Free energy of the spin-½ anisotropic XY model in a field on the diamond lattice with two types of bond at T = 3

The infinite diamond lattice has sites A and B in each cell (x,y,z). With a bare letter meaning cell 0, the bonds of type 1 are the translates of A–B and A–B(−1,0,0); those of type 2 are the translates of A–B(0,−1,0) and A–B(0,0,−1). Each site has Pauli matrices X, Y, Z, and H is the sum of −2 XᵢXⱼ − YᵢYⱼ over bonds of type 1, XᵢXⱼ + (1/2) YᵢYⱼ over bonds of type 2 and −2 Zᵢ over sites. Bound f = −T ln tr e^(−H/T) per site.

Bounds are rounded outwards (lower ones down, upper ones up). Gaps and their scale Δ come from the printed numbers, and Δ is rounded up.

Cover the lattice with copies of a tile of N sites. The product of their Gibbs states gives Nf ≤ −T ln tr e^(−H_tile/T) + ⟨cut bonds⟩ (Gibbs–Bogoliubov).

The tile 1 = A, 2 = B has these levels.
even number of ↓: on ↑↑, ↓↓, [−4, −1; −1, 4] gives −√17, √17
odd number of ↓: on ↑↓, ↓↑, [0, −3; −3, 0] gives −3, 3
The trace is e^(1.3744) + e^(1) + e^(−1) + e^(−1.374) ≈ 7.292, and the cut bonds average zero, so f ≤ −2.9801.

The tile 1 = B(−1,0,0), 2 = A, 3 = B, 4 = A(1,0,0), repeated by (2,0,0), (0,1,0) and (0,0,1), has these levels.
even number of ↓: the characteristic polynomial has the factor E⁶ − 115E⁴ + 3011E² − 81, and the levels are −8.644, −6.345, −3, −0.164, 0.164, 3, 6.345, 8.644
odd number of ↓: −9.076, −5.912, −2.567, −0.269, 0.269, 2.567, 5.912, 9.076
With them unrounded, the trace is e^(3.03) + e^(2.88) + e^(2.11) + e^(1.97) + e^(1) + … ≈ 64.146, so f ≤ −3.1208.

These are the bounds from the tiles found to keep the most squared coupling, with times that leave out that search.
N | bonds kept | f ≤ | time
2 | 1 of 4 | −2.9801 | <0.01 s
4 | 3 of 8 | −3.1208 | <0.01 s
6 | 5 of 12 | −3.1676 | <0.01 s
8 | 7 of 16 | −3.1910 | 0.01 s
10 | 9 of 20 | −3.2050 | 0.2 s

Now order the sites by z, then y, then x, then letter. Give each a shield, a few earlier sites, and let h be its bonds to earlier sites plus its field. By strong subadditivity, f is at least the mean over sites of ⟨h⟩ − T[S(site and shield) − S(shield)]. Each term alone is at least −T ln λmax(R), where R is e^(−h/T) traced over the site.
A has the earlier neighbours B(−1,0,0), B(0,−1,0), B(0,0,−1), and R has eigenvalues 2.592, 2.613, 2.995, 3.140, 3.213, 3.415, 4.943, 4.979. Its shield then grows by B(1,−1,0), B(1,0,−1).
B has the earlier neighbour A, and R has eigenvalues 2.995, 3.213. Its shield then grows by B(1,−1,0), B(1,0,−1), B(0,1,−1), B(−1,0,0).
So −(3/2) ln(4.979 × 3.213) gives f ≥ −4.16. The Markov entropy decomposition instead minimizes that mean over density matrices that agree wherever their images under H's symmetries overlap, with shields grown to k sites. Its gap to the best tiling's f ≤ −3.2050 is given relative to Δ = 1.52, the most that the best lower bound lets f lie below −T ln 2.
k | unknown averages | f ≥ | gap/Δ | time
1 | 45 | −3.8240 | 41% | 0.1 s
2 | 55 | −3.7138 | 33% | 0.09 s
3 | 75 | −3.7049 | 33% | 0.1 s
4 | 462 | −3.6194 | 27% | 0.9 s
5 | 1435 | −3.5914 | 25% | 15 s

These are some uncertified averages in the density matrices that attain those bounds, with a dash where none of them holds the sites.
average | k = 1 | k = 2 | k = 5
⟨XX⟩ on A, B | 0.650 | 0.649 | 0.657
⟨YY⟩ on A, B | 0.181 | 0.165 | 0.144
⟨XX⟩ on A, B(0,−1,0) | −0.654 | −0.632 | −0.569
⟨YY⟩ on A, B(0,−1,0) | −0.102 | −0.082 | −0.080
⟨Z⟩ on A | 0.329 | 0.333 | 0.343
⟨XX⟩ on B(−1,0,0), B(0,−1,0) | −0.822 | −0.629 | −0.534
⟨XX⟩ on B(0,−1,0), B(0,0,−1) | 0.857 | 0.850 | 0.580
⟨XX⟩ on A, B(1,−1,0) | – | −0.838 | −0.604

For comparison, the high-temperature series −T ln 2 − (41/8)T⁻¹ + (3313/192)T⁻³ is no bound. It is set beside the bounds on f here.
T | k = 3 ≥ | tiles ≤ | series
12 | −8.785 | −8.665 | −8.735
6 | −5.074 | −4.818 | −4.933
3 | −3.705 | −3.205 | −3.149
3/2 | −3.441 | −2.648 | 0.656
3/4 | −3.462 | −2.483 | 33.548